Ground state of 5 logarithmic charges on the half-line x > −2 beside 2 fixed charges

5 classical unit charges move on the half-line x > −2, with the pair energy −ln|x − x′|. Each also has the energy U(x) = x − (1/2) ln|x + 2| − (3/2) ln|x|, from a uniform field, a charge 1/2 fixed at −2 and a charge 3/2 fixed at 0. Find the lowest energy E₀, and how many charges lie on each side of 0.

Bounds, including the cost of any other n, are rounded outwards (lower ones down, upper ones up). Gaps come from the printed bounds.

With the order fixed, and the number n of charges left of 0, every term is convex, so the energy lies above its tangent plane and a stationary point is that sector's minimum. Following Stieltjes, let y = Π(x − x_i). The force on x_i from the other mobile charges is y″/(2y′), and must equal U′ = 1 − (1/2)/(x + 2) − (3/2)/x. So (x² + 2x)y″ + (−2x² + 6)y′ vanishes at all 5 zeros of y, and is a multiple of y. The leading power fixes the factor as −10x + λ, with λ still free.

Moving −10xy to the left leaves a tridiagonal eigenvalue problem for λ:
1 ↦ 10x
x ↦ 8x² + 6
x² ↦ 6x³ + 2x² + 16x
x³ ↦ 4x⁴ + 6x³ + 30x²
x⁴ ↦ 2x⁵ + 12x⁴ + 48x³
x⁵ ↦ 20x⁵ + 70x⁴
The leading minors of λ minus this matrix, by the three-term recursion, are
λ
λ² − 60
λ³ − 2λ² − 188λ + 120
λ⁴ − 8λ³ − 356λ² + 1248λ + 10080
λ⁵ − 20λ⁴ − 452λ³ + 5904λ² + 31200λ − 144000
λ⁶ − 40λ⁵ − 192λ⁴ + 16064λ³ − 37040λ² − 942720λ + 1468800

The last has 6 real roots. Each gives a y with a different n, as isolating its zeros in interval arithmetic shows, so every sector is covered. Σx and E use the unrounded zeros.
λ | Σx | zeros | n | E, at least
−17.807 | 18.903 | 0.587, 1.585, 3.082, 5.226, 8.423 | 0 | −4.1655
−7.605 | 13.802 | −1.814, 0.949, 2.408, 4.535, 7.723 | 1 | −9.8960
1.526 | 9.237 | −1.884, −1.37, 1.661, 3.814, 7.016 | 2 | −12.213027
10.516 | 4.742 | −1.915, −1.554, −0.917, 2.924, 6.204 | 3 | −11.6077
20.686 | −0.343 | −1.935, −1.66, −1.191, −0.593, 5.036 | 4 | −8.0320
32.685 | −6.342 | −1.949, −1.734, −1.367, −0.894, −0.399 | 5 | −1.0405
Each sector attains its E, so −12.213027 ≤ E₀ ≤ −12.213026, with n = 2. Any other n costs at least 0.60 more. For n = 2, y ≈ x⁵ − 9.237x⁴ + 6.688x³ + 68.91x² − 29.17x − 114.7.

Cluster bounds, for comparison. Averaging over all subsets of m charges, E is 20/(m(m − 1)) times the mean energy of a subset in the weaker field tU, with t = (m − 1)/4. The same equation gives a subset's minimum. The last column is the gap per pair, relative to the unit coupling.
m | t | best positions | minimum | factor | lower bound | gap
2 | 1/4 | −1.796, 4.756 | −1.98423 | 10 | −19.843 | 76%
3 | 1/2 | −1.809, 1.903, 6.299 | −4.45166 | 10/3 | −14.839 | 26%
4 | 3/4 | −1.885, −1.243, 2.532, 6.256 | −8.06077 | 5/3 | −13.435 | 12%